A particle in a polyiamond of 36 triangles

·· ▼A ▲B ▼C ▲D ▼E ▲F ▼G ▲H
▼I ▲J ▼K ▲L ▼M ▲N ▼O ▲P ··
▲Q ▼R ▲S ▼T ▲U ▼V ▲W ▼X ··
▼Y ▲Z ▼a ▲b ▼c ▲d ▼e ·· ··
▲f ▼g ▲h ▼i ·· ▼j ·· ·· ··

These equilateral triangles of side 1 are joined along their common edges. Bound the lowest eigenvalue λ₁ of the continuum −∇² with hard walls. Which corners limit the accuracy?

Bounds are rounded outwards (lower ones down, upper ones up), and the tabulated levels μ are rounded down. Gaps come from the printed bounds.

The area is 9√3, so Faber–Krahn gives λ₁ ≥ 1.165. Along the three lattice directions, chord lengths ℓ are at most (5, 5, 4) in L, T, U and c; (5, 4, 4) in B, D, K, M, N, S, V, a and b; (4, 4, 4) in C, J and R. Each chord costs at least π²/ℓ², |∇ψ|² is 2/3 of the three squared derivatives' sum, and no triangle, listed or not, has a smaller Σ1/ℓ² than the first, so λ₁ ≥ (2π²/3)(1/25 + 1/25 + 1/16) ≥ 0.9376.

Crouzeix–Raviart functions are linear on each triangle and match only at edge midpoints. Their lowest level μ obeys μu = 16u − 4s, where s sums u over the other edges of an edge's two triangles. By Collatz–Wielandt, the largest s/u for any positive u on the 44 inner edges bounds μ from below:

edge | u | s | s/u ≤
AB | 21 | 28 + 49 = 77 | 3.667
BC | 28 | 21 + 49 + 32 = 102 | 3.643
BK | 49 | 21 + 28 + 56 + 75 = 180 | 3.674
CD | 32 | 28 + 31 + 59 = 118 | 3.688
DE | 31 | 32 + 59 + 23 = 114 | 3.678
DM | 59 | 32 + 31 + 81 + 74 = 218 | 3.695
EF | 23 | 31 + 18 + 35 = 84 | 3.653
FG | 18 | 23 + 35 + 5 = 63 | 3.500
FO | 35 | 23 + 18 + 58 + 30 = 129 | 3.686
GH | 5 | 18 | 3.600
IJ | 30 | 56 + 52 = 108 | 3.600
JK | 56 | 49 + 30 + 52 + 75 = 206 | 3.679
JR | 52 | 30 + 56 + 38 + 68 = 192 | 3.693
KL | 75 | 49 + 56 + 81 + 91 = 277 | 3.694
LM | 81 | 59 + 75 + 91 + 74 = 299 | 3.692
LT | 91 | 75 + 81 + 88 + 92 = 336 | 3.693
MN | 74 | 59 + 81 + 58 + 74 = 272 | 3.676
NO | 58 | 35 + 74 + 74 + 30 = 213 | 3.673
NV | 74 | 74 + 58 + 82 + 59 = 273 | 3.690
OP | 30 | 35 + 58 + 16 = 109 | 3.634
PX | 16 | 30 + 29 = 59 | 3.688
QR | 38 | 52 + 18 + 68 = 138 | 3.632
QY | 18 | 38 + 28 = 66 | 3.667
RS | 68 | 52 + 38 + 88 + 73 = 251 | 3.692
ST | 88 | 91 + 68 + 73 + 92 = 324 | 3.682
Sa | 73 | 68 + 88 + 52 + 61 = 269 | 3.685
TU | 92 | 91 + 88 + 82 + 78 = 339 | 3.685
UV | 82 | 74 + 92 + 78 + 59 = 303 | 3.696
Uc | 78 | 92 + 82 + 62 + 52 = 288 | 3.693
VW | 59 | 74 + 82 + 29 + 32 = 217 | 3.678
WX | 29 | 16 + 59 + 32 = 107 | 3.690
We | 32 | 59 + 29 + 29 = 117 | 3.657
YZ | 28 | 18 + 52 + 30 = 100 | 3.572
Za | 52 | 73 + 28 + 30 + 61 = 192 | 3.693
Zg | 30 | 28 + 52 + 13 + 16 = 109 | 3.634
ab | 61 | 73 + 52 + 62 + 38 = 225 | 3.689
bc | 62 | 78 + 61 + 38 + 52 = 229 | 3.694
bi | 38 | 61 + 62 + 15 = 138 | 3.632
cd | 52 | 78 + 62 + 29 + 22 = 191 | 3.674
de | 29 | 32 + 52 + 22 = 106 | 3.656
dj | 22 | 52 + 29 = 81 | 3.682
fg | 13 | 30 + 16 = 46 | 3.539
gh | 16 | 30 + 13 + 15 = 58 | 3.625
hi | 15 | 38 + 16 = 54 | 3.600

So μ ≥ 16 − 4×303/82 = 50/41, from UV. Liu's bound 1/λ₁ ≤ 1/μ + (0.1893h)² allows for what such functions miss on triangles of side h. With h = 1 it gives λ₁ ≥ 1.168. From above, take a continuous piecewise linear ψ with these values on the lattice with h = 1/2, where dots lie on the wall:

     ·   ·   ·   ·   ·   ·   ·   ·   ·
       ·   2   5   7   7   5   2   0   ·
 ·   ·   ·   8  12  13  11   7   ·   ·   ·
   ·   3   9  15  18  17  13   6   ·
     ·   9  16  20  20  17  11   4   ·
   ·   7  14  18  20  18  13   6   ·
 ·   4  10  15  17  16  13   7   ·
   ·   5  10  12  11   9   6   ·
     ·   5   7   6   ·   3   ·
   ·   1   3   3   ·   ·   ·
 ·   ·   ·   ·   ·       ·

With Σψ² = 6646 and Σψψ′ = 18118 over neighbouring pairs, λ₁ ≤ 32(19938 − 18118)/(19938 + 18118) ≤ 1.531. On finer meshes, the same two methods give:

h | edges | μ | lower | upper | gap/upper | time
1/2 | 196 | 1.3686 | 1.352 | 1.523 | 11% | 10 ms
1/4 | 824 | 1.4067 | 1.402 | 1.465 | 4.3% | 30 ms
1/8 | 3376 | 1.422 | 1.420 | 1.445 | 1.7% | 60 ms
1/16 | 13664 | 1.42819 | 1.4279 | 1.4374 | 0.66% | 0.8 s (also bounding λ₂ to λ₅)

The finest mesh also proves λ₂ ≥ ρ = 3.12. For a normalized trial state u of energy Λ < ρ and a field σ with div σ = −Λu, let η² = ∫|σ − ∇u|². Lehmann–Goerisch gives 1/λ₁ ≤ 1/Λ + ρη²/(Λ²(ρ − Λ)).

degree | triangles | η² | lower | upper Λ | gap/upper | time
2 | 144 | 0.0174 | 1.413 | 1.445 | 2.2% | 20 ms
4 | 144 | 0.0045 | 1.4271 | 1.4354 | 0.58% | 20 ms
2 | 252, graded | 0.00236 | 1.4303 | 1.4347 | 0.31% | 20 ms
4 | 360, graded | 2.1×10⁻⁵ | 1.432585 | 1.4326243 | 0.0027% | 60 ms

At a corner of angle θ, ψ grows as r to the power 180°/θ. With degree 4 and no grading, the small triangles that touch singular corners hold these shares of η²:

corner shared by | angle | exponent | share
bcdij | 300° | 3/5 | 46.5%
ABIJK | 300° | 3/5 | 33.7%
FGHOP | 300° | 3/5 | 12.3%
IJQR | 240° | 3/4 | 5.2%
YZfg | 240° | 3/4 | 1.8%
the other four together | – | – | 0.1%

The rest of the mesh holds 0.4%.